Building a superpotential for a Coulomb-plus-logarithmic potential for strangeonium, one function at a time

In the continuum in three dimensions, H = −2∇² + V(r), in GeV and GeV⁻¹, for two quarks of mass 0.5, with V(r) = −0.3/r + 0.6 ln r. Bound the lowest level E with ℓ = 2 and with ℓ = 4 by factorizing H. Errors are relative to the kinetic energy.

Bounds are rounded outwards (lower ones down, upper ones up). Errors come from the printed numbers, unless stated otherwise.

For ℓ = 2 and any φ(r), let A = d/dr − 3/r + φ. On reduced radial functions H = 2A†A + L, where L = V + 2(φ′ + 6φ/r − φ²), so E ≥ inf L (Barta), as A†A ≥ 0. If the solution of Au = 0 has a finite norm and energy, it gives the upper bound ⟨L⟩. Maximizing inf L is a convex problem. Of 27 candidate terms, each step adds the one that does best and can be rounded and proved in interval arithmetic, with near ties going to the shorter formula. A few of the others, picked by rank, are compared with it, using unrounded and uncertified optima. The tables give each step's bounds, L at a few radii, and the time to round and prove the lower bound. Errors are measured from the middle of the node count's interval.

1. Alone, a constant leaves an error of 13%. Using 1/(20 + r) instead would make it 1.7 times as large, and using e^(−0.05r) instead would make it 2.0 times as large. With φ = 0.4, L = 4.5/r − 0.32 + 0.6 ln r ≥ 1.488, tightest at r ≈ 7.5. Here u = r³ exp(−0.4r).
2. Adding 1/(10 + r) removes 99% of the error. That gain would be 99% as large with e^(−0.1r), 95% with r/√(100 + r²) and under 1% with 1/r. With φ = 0.747 − 6.346/(10 + r), L = 8.664/r − 1.116018 + 0.6 ln r − 76.152/(r(10 + r)) + 18.961848/(10 + r) − 67.851432/(10 + r)² ≥ 1.52963, tightest at r ≈ 4.8 and 9.8. Here u = r³ (10 + r)^(6.346) exp(−0.747r).
3. Adding r e^(−0.04r²) removes 57% of the error. That gain would be 86% as large with r e^(−0.05r), 19% with e^(−0.2r) and under 1% with 1/r. With φ = 0.76 − 6.603/(10 + r) + 0.002r e^(−0.04r²), L = 8.82/r − 1.1552 + 0.6 ln r + 0.028e^(−0.04r²) − 0.00608r e^(−0.04r²) − 0.00032r²e^(−0.04r²) − 79.236/(r(10 + r)) + 20.07312/(10 + r) − 0.000008r²e^(−0.08r²) + 0.052824r e^(−0.04r²)/(10 + r) − 73.993218/(10 + r)² ≥ 1.52994, tightest at r ≈ 5.6 and 12.
4. Adding r/(400 + r²) removes 62% of the error. That gain would be 78% as large with r e^(−0.0025r²). With φ = 0.83 − 7.35/(10 + r) + 0.00136r e^(−0.04r²) − 1.6232r/(400 + r²), φ′ = 7.35/(10 + r)² + 0.0000544(25 − 2r²)e^(−0.04r²) + 1.6232(20 + r)(r − 20)/(400 + r²)² and L ≥ 1.530086, tightest at r ≈ 3.7, 7.7 and 12.

A validated node count gives 1.530173972 < E < 1.530173973, with a kinetic energy near 0.320.
step | lower | error | upper | error | L(3) | L(5.7) | L(8.2) | L(11) | L(20) | time
1 | 1.488 | 13% | 1.5376 | 2.3% | 1.839 | 1.514 | 1.491 | 1.528 | 1.702 | 10 ms
2 | 1.52963 | 0.17% | 1.5301787 | 0.0015% | 1.53565 | 1.52980 | 1.52980 | 1.52978 | 1.5444 | 50 ms
3 | 1.52994 | 0.073% | 1.53017478 | 0.00025% | 1.53180 | 1.52995 | 1.53016 | 1.53003 | 1.53807 | 0.1 s
4 | 1.530086 | 0.027% | 1.53017419 | 0.000068% | 1.530699 | 1.530211 | 1.530093 | 1.530094 | 1.53264 | 0.2 s

Refitting without one term multiplies the final unrounded error by 27 (a constant), 22 (1/(10 + r)), 3.6 (r e^(−0.04r²)) and 2.6 (r/(400 + r²)). At step 4 the dual optimum (uncertified), the lowest-energy distribution that these terms can't rule out, puts probabilities 0.10, 0.63 and 0.27 at r ≈ 3.6, 7.7 and 12. Its ⟨r⟩ ≈ 8.45 and ⟨V⟩ ≈ 1.21 compare with the true 8.48 and 1.21.

For ℓ = 4, L = V + 2(φ′ + 10φ/r − φ²).

1. Alone, a constant leaves an error of 8.1%. Using 1/(50 + r) instead would make it 1.5 times as large, and using e^(−0.02r) instead would make it 1.6 times as large. With φ = 0.4, L = 7.7/r − 0.32 + 0.6 ln r ≥ 1.811, tightest at r ≈ 13. Here u = r⁵ exp(−0.4r).
2. Adding 1/(20 + r) removes 99% of the error. That gain would be 99% as large with r/√(400 + r²). With φ = 0.79 − 13.203/(20 + r), L = 15.5/r − 1.2482 + 0.6 ln r − 264.06/(r(20 + r)) + 41.72148/(20 + r) − 322.232418/(20 + r)² ≥ 1.83579, tightest at r ≈ 11 and 20. Here u = r⁵ (20 + r)^(13.203) exp(−0.79r).
3. Adding r e^(−0.04r²) removes 77% of the error. That gain would be 88% as large with r/√(25 + r²). With φ = 0.79 − 13.2144/(20 + r) − 0.0036r e^(−0.04r²), L = 15.5/r − 1.2482 + 0.6 ln r − 0.0792e^(−0.04r²) + 0.011376r e^(−0.04r²) + 0.000576r²e^(−0.04r²) − 264.288/(r(20 + r)) + 41.757504/(20 + r) − 0.00002592r²e^(−0.08r²) − 0.19028736r e^(−0.04r²)/(20 + r) − 322.81193472/(20 + r)² ≥ 1.836053, tightest at r ≈ 12 and 19.

A validated node count gives 1.836130181 < E < 1.836130182, with a kinetic energy near 0.312.
step | lower | error | upper | error | L(6) | L(10) | L(13) | L(17) | L(20) | time
1 | 1.811 | 8.1% | 1.8410 | 1.6% | 2.038 | 1.832 | 1.811 | 1.833 | 1.862 | 6 ms
2 | 1.83579 | 0.11% | 1.8361334 | 0.0010% | 1.84549 | 1.83583 | 1.83594 | 1.83591 | 1.83581 | 50 ms
3 | 1.836053 | 0.025% | 1.83613033 | 0.000048% | 1.836424 | 1.836153 | 1.836076 | 1.836103 | 1.836060 | 0.1 s

At step 2 the dual optimum (uncertified), the lowest-energy distribution that these terms can't rule out, puts probabilities 0.68 and 0.32 at r ≈ 10.9 and 19.7. Its ⟨r⟩ ≈ 13.7 and ⟨V⟩ ≈ 1.52 compare with the true 13.6 and 1.52.

These factorizations alone put the excitation energy between 0.30587 and 0.30605.